Delsarte–Yudin bounds for 11 particles on the sphere S⁴ with the harmonic contact repulsion max(0, 1 − r/1.7)²

N = 11 classical particles lie on the unit sphere in ℝ⁵, and r is the chord between two. The energy E sums max(0, 1 − r/1.7)² over all 55 pairs, and E₀ is its minimum. Particles may coincide.

Bounds are rounded outwards (lower ones down, upper ones up). Gaps and the slack on the trial come from the printed bounds, and shares of the slack are rounded so that they add up.

Write max(0, 1 − r/1.7)² as f(t), with t = x·y = 1 − r²/2. The zonal polynomials of S⁴ are P₁ = t, P₂ = (5t² − 1)/4, P₃ = (7t³ − 3t)/4, P₄ = (21t⁴ − 14t² + 1)/8, P₅ = (33t⁵ − 30t³ + 5t)/8, … By the addition theorem, each structure factor S_k = 1 + (2/11) Σ_pairs P_k(t) is a sum of squares. For h = Σ c_k P_k,
E = 60.5 c₀ − 5.5 h(1) + Σ_pairs (f − h) + 5.5 Σ_(k≥1) c_k S_k,
so E₀ ≥ 60.5 c₀ − 5.5 h(1) if h ≤ f and c₁, c₂, … ≥ 0. Numerically f = 0.0775 + 0.209 P₁ + 0.220 P₂ + 0.123 P₃ + 0.0609 P₄ + 0.0501 P₅ + 0.0357 P₆ + 0.0231 P₇ + 0.0223 P₈ + … No coefficient with 1 ≤ k ≤ 20 is below −10⁻⁵.

Linear programs find h, and interval arithmetic proves h ≤ f. The dual optimum (uncertified) gives a particle w partners at each contact point t, and its first negative S_k shows the least degree worth trying next.
degree | t (w) with w ≥ 0.01 | f(t) | lower bound | next S_k ≤ −0.002 (k ≤ 20) | seconds
1 | −0.1 (10) | 0.016 | 0.894 | S₂ = −1.4 | 0.04
2 | −1 (1.2), 0.022 (8.8) | 0, 0.031 | 1.524 | S₃ = −0.34 | 0.07
3 | −0.876 (1.5), −0.124 (1.6), 0.071 (7) | 0, 0.014, 0.039 | 1.6233 | – | 0.03

The best of 300 descents has, numerically, 2 kinds of site (6 + 5). Its pairs lie at t = −1 (×3), −0.809 (×5), 0 (×42), 0.309 (×5), where f = 0, 0, 0.02826, 0.09516 (at the unrounded t). Its S_k start 0, 0.034, 0, 2.6, 0.59, 0.88, 0.56, 1.8. Its verified energy gives 1.6233 ≤ E₀ ≤ 1.6628. Relative to the upper bound, the gap is 46% at degree 1, 8.3% at 2 and 2.4% at 3.

A short certificate is exactly
h = 0.07002 + 0.182 P₁ + 0.1671 P₂ + 0.0561 P₃,
with h ≤ f proved on 12 subintervals. It has h(1) = 0.47522 against f(1) = 1, so E₀ ≥ 1.6225. Its slack on the trial is 0.0403. From unrounded values, S₂ supplies 77.8% of that. The table shares out the rest, assigning the trial's pairs to the nearest local minimum of f − h.
t | P₁, P₂, P₃ | f | h | pairs | share of slack
−0.876 | −0.876, 0.709, −0.519 | 0 | −0.00004 | 8 | 10.2%
−0.116 | −0.116, −0.233, 0.084 | 0.01469 | 0.01467 | 0 | 0%
0.074 | 0.074, −0.243, −0.055 | 0.03979 | 0.03978 | 47 | 12.0%

The same h gives E₀ ≥ 0.03501N² − 0.23761N for every N.
N | lower | upper
9 | 0.697 | 0.842
10 | 1.12490 | 1.13044
11 | 1.6225 | 1.6628
12 | 2.1901 | 2.2012
13 | 2.8277 | 2.8502